Sharing out the kinetic energy in H₁₃¹²⁺ as a capped hexagonal prism

Nuclei 1–6 (charge 1) are at height z = 0.36, 0.6 from the z axis, at azimuths 0°, 60°, …, 300°; nuclei 7–12 (charge 1) are at height z = −0.36, 0.6 from the z axis, at azimuths 0°, 60°, …, 300°; nucleus 13 (charge 1) is at (0,0,0.96). They are held fixed. An electron in ℝ³, at distances r₁, …, r₁₃ from them, has H = −½Δ − 1/r₁ − … − 1/r₁₃ in atomic units. How well do fragments of fewer than 13 nuclei bound its ground energy E from below?

Bounds are rounded outwards (lower ones down, upper ones up). Gaps, and the percentages of them closed, come from the printed bounds.

The point group C₆v makes the sites within {1–6} and {7–12} equivalent. The distances are
site | to 1–6 | to 7–12 | to 13
1 | 0.6 (×2), 1.04 (×2), 1.2 | 0.72, 0.937 (×2), 1.26 (×2), 1.40 | 0.849
7 | 0.72, 0.937 (×2), 1.26 (×2), 1.40 | 0.6 (×2), 1.04 (×2), 1.2 | 1.45
13 | 0.849 (×6) | 1.45 (×6) | –

If H is an average of Hamiltonians with charges on fewer sites, E is at least the average of their ground energies, since H's ground state is a trial state for each of these fragments. If each fragment's weight is shared among its images under C₆v, it's enough to match the total charges 6 on {1–6}, 6 on {7–12} and 1 on {13}. Single atoms do best with charge 13 each and the weights 6/13, 6/13 and 1/13, which gives E ≥ −84.5. For more sites, a search with linear programs picks weights, and charges in steps of 1. Beyond pairs it skips some sets of sites, favouring the most spread out. Pairs are certified in spheroidal coordinates, larger fragments by Birman–Schwinger.

With nearest-neighbour pairs:
−½Δ − 6/r₁ − 6/r₂ (sites 0.6 apart) ≥ −30.08, weight 1/3
−½Δ − 7/r₁ − 7/r₂ ≥ −38.18, weight 1/14
−½Δ − 6/r₁ − 6/r₁₃ (sites 0.849 apart) ≥ −25.90, weight 1/6
−½Δ − 7/r₇ − 7/r₈ (sites 0.6 apart) ≥ −38.18, weight 3/7
The charges add up: (1/3)(12) + (1/14)(14) + (1/6)(6) = 6 on {1–6}; (3/7)(14) = 6 on {7–12}; (1/6)(6) = 1 on {13}. So E ≥ −(1/3)(30.08) − (1/14)(38.18) − (1/6)(25.90) − (3/7)(38.18) ≥ −33.44.

With all pairs:
−½Δ − 7/r₁ − 7/r₄ (sites 1.2 apart) ≥ −30.43, weight 1/14
−½Δ − 6/r₁ − 6/r₁₀ (sites 1.40 apart) ≥ −22.36, weight 1/3
−½Δ − 7/r₁ − 7/r₁₀ ≥ −29.54, weight 3/7
−½Δ − 6/r₇ − 6/r₁₃ (sites 1.45 apart) ≥ −22.20, weight 1/6
The charges add up: (1/14)(14) + (1/3)(6) + (3/7)(7) = 6 on {1–6}; (1/3)(6) + (3/7)(7) + (1/6)(6) = 6 on {7–12}; (1/6)(6) = 1 on {13}. So E ≥ −(1/14)(30.43) − (1/3)(22.36) − (3/7)(29.54) − (1/6)(22.20) ≥ −25.99.

With triples:
−½Δ − 4/r₁ − 4/r₃ − 4/r₁₁ (sites 1.04, 1.26, 1.26 apart) ≥ −15.98, weight 5/12
−½Δ − 5/r₁ − 5/r₃ − 5/r₁₁ ≥ −22.04, weight 1/5
−½Δ − 5/r₁ − 5/r₉ − 5/r₁₁ (sites 1.26, 1.26, 1.04 apart) ≥ −22.04, weight 2/15
−½Δ − 4/r₇ − 4/r₁₀ − 4/r₁₃ (sites 1.2, 1.45, 1.45 apart) ≥ −14.74, weight 1/4
The charges add up: (5/12)(8) + (1/5)(10) + (2/15)(5) = 6 on {1–6}; (5/12)(4) + (1/5)(5) + (2/15)(10) + (1/4)(8) = 6 on {7–12}; (1/4)(4) = 1 on {13}. So E ≥ −(5/12)(15.98) − (1/5)(22.04) − (2/15)(22.04) − (1/4)(14.74) ≥ −17.69.

With quadruples:
−½Δ − 3/r₁ − 3/r₄ − 3/r₈ − 3/r₁₁ (sites 1.2, 0.937, 1.26, 1.26, 0.937, 1.2 apart) ≥ −14.36, weight 1/6
−½Δ − 4/r₁ − 4/r₄ − 3/r₈ − 3/r₁₁ ≥ −17.99, weight 1/2
−½Δ − 3/r₁ − 3/r₉ − 3/r₁₁ − 3/r₁₃ (sites 1.26, 1.26, 0.849, 1.04, 1.45, 1.45 apart) ≥ −13.86, weight 1/3
The charges add up: (1/6)(6) + (1/2)(8) + (1/3)(3) = 6 on {1–6}; (1/6)(6) + (1/2)(6) + (1/3)(6) = 6 on {7–12}; (1/3)(3) = 1 on {13}. So E ≥ −(1/6)(14.36) − (1/2)(17.99) − (1/3)(13.86) ≥ −16.01.

All 13 nuclei together, with 14 Sturmian shells each, give −14.5720 ≤ E ≤ −14.5690 in 3.8 s. Gaps are measured from −14.5690.
fragments | site sets tried | lower | gap/(−E) | previous gap closed | added time
atoms | 3 | −84.5 | 480% | – | –
nearest-neighbour pairs | 3 | −33.44 | 130% | 73% | 0.5 s
all pairs | 12 | −25.99 | 78% | 39% | 1.3 s
triples | 7 | −17.69 | 21% | 73% | 19 s
quadruples | 7 | −16.01 | 9.9% | 54% | 29 s

By weight, the chosen pairs are 1.39 apart, against 1.02 over all 78 pairs. Searching again without one pair and its equivalents takes −25.99 to −26.57 for {7,13}, −26.41 for {1,10} and −26.07 for {1,4}. The pair bound lets each fragment choose its own state, with these uncertified moments:
state | ⟨−½Δ⟩ | ⟨1/r⟩ at 1–6 | ⟨1/r⟩ at 7–12 | ⟨1/r⟩ at 13
{1,4}, charges 7, 7 | 24.0 | 3.89 | – | –
{1,10}, charges 6, 6 | 17.6 | 3.33 | 3.33 | –
{1,10}, charges 7, 7 | 24.3 | 3.85 | 3.85 | –
{7,13}, charges 6, 6 | 17.7 | – | 3.32 | 3.32
all 13 | 2.6 | 1.39 | 1.28 | 1.11
On average they pay 20.9 of kinetic energy for 46.9 of attraction, where the real state pays 2.6 for 17.2.

The nuclei repel by at least 82.67, so the −33.44 from nearest-neighbour pairs, unlike the atoms' bound, puts this geometry above −0.5, the energy of hydrogen and 12 distant bare nuclei.